The transverse-field Ising model on a ring of 11 with one edge capped, at Γ = 3

With Pauli matrices on 12 sites, H = C − Γ Σ Xᵢ and C = Σ J ZᵢZⱼ over 13 bonds:
J = −1 on 1–2, 1–11, 1–12, 2–3, 2–12, 3–4, 4–5, 5–6, 6–7, 7–8, 8–9, 9–10, 10–11
Bound the lowest energy E₀.

Bounds are rounded outwards (lower ones down, upper ones up), and the values g(b) are rounded down before they are summed. Errors come from the printed bounds.

C is least, −13, in 2 configurations, such as all up. So −13 − 12×3 = −49 ≤ E₀ ≤ −36, the energy with every X = 1. Give each site half of its bonds' energy, of size at most ½Σ|J|. Xᵢ anticommutes with that, so E₀ ≥ −10×√(3² + 1²) − 2×√(3² + 1.5²) ≥ −38.331.

No off-diagonal element is positive, so E₀ ≥ min Hψ/ψ over configurations, for any ψ > 0 (Barta). Take ψ = r^(C/2) with r = 0.846. If flipping site i raises C by 2bᵢ, then Hψ/ψ = Σ g(bᵢ) with g(b) = −b/2 − 3×0.846ᵇ, which is at least −3.317 at b = 3, −3.148 at 2, −3.038 at 1, −3 at 0, −3.047 at −1, −3.192 at −2, −3.455 at −3. The worst configuration at each value of C:
C | configurations | down spins of the worst | Hψ/ψ
−13 | 2 | {} | 2g(3) + 10g(2) ≥ −38.114
−9 | 92 | {4} | 2g(3) + 7g(2) + 2g(0) + g(−2) ≥ −37.862
−7 | 40 | {1} | 8g(2) + g(1) + 2g(0) + g(−3) ≥ −37.677
−5 | 510 | {4,6} | 2g(3) + 5g(2) + 2g(0) + 3g(−2) ≥ −37.95
−3 | 480 | {2,4} | 6g(2) + g(1) + 2g(0) + 2g(−2) + g(−3) ≥ −37.765
−1 | 840 | {4,6,8} | 2g(3) + 3g(2) + 2g(0) + 5g(−2) ≥ −38.038
1 | 1008 | {2,4,6} | 4g(2) + g(1) + 2g(0) + 4g(−2) + g(−3) ≥ −37.853
3 | 510 | {4,6,8,10} | 2g(3) + g(2) + 2g(0) + 7g(−2) ≥ −38.126
5 | 480 | {2,4,6,8} | 2g(2) + g(1) + 2g(0) + 6g(−2) + g(−3) ≥ −37.941
7 | 92 | {3,5,7,9,11} | g(2) + 2g(1) + 9g(−2) ≥ −37.952
9 | 40 | {1,4,6,8,10} | g(1) + 2g(0) + 8g(−2) + g(−3) ≥ −38.029
11 | 2 | {1,2,4,6,8,10} | 2g(−1) + 10g(−2) ≥ −38.014
So Barta's bound is E₀ ≥ −38.126.

The eigenvector certifies −37.13626 ≤ E₀ ≤ −37.13625. It has mean X ≈ 0.97, and weight ≈ 0.0045 on the 2 minima of C. Optimized Barta and Rayleigh bounds, with sizes counted after symmetry, and errors from that upper end relative to the 1.13625 that it gains below −36:
  log ψ ∝ C (1 parameter): −38.114 (86%) and −37.1262 (0.88%)
  a weight per bond (7 parameters): −37.989 (75%) and −37.1273 (0.79%)
  + ZᵢZⱼ at distance 2 (14 parameters, 0.2 s): −37.298 (14%) and −37.13595 (0.026%)
  + all ZᵢZⱼ (36 parameters, 0.7 s): −37.175 (3.4%) and −37.13622 (<0.01%)
  + any function of each bᵢ (37 parameters, 0.7 s): −37.155 (1.7%) and −37.13625 (<0.01%)
Minimizing ⟨H⟩ subject only to ⟨O†O⟩ ≥ 0 needs no enumeration. It gives −37.159 (2.0%; 115 moments) with O spanned by 1 and single Paulis, −37.159 (2.0%; 214 moments) with bond ZZ too and −37.13635 (<0.01%; 1191 moments, 1 s) with all bond strings.

The two simple lower bounds at other fields, each retuned:
Γ | anticommutation ≥ | r | Barta ≥ | E₀ ≤
0.25 | −13.35 | 0.36 | −13.35 | −13.17
1 | −17.75 | 0.6333 | −17.52 | −16.04
10 | −120.73 | 0.951 | −120.65 | −120.32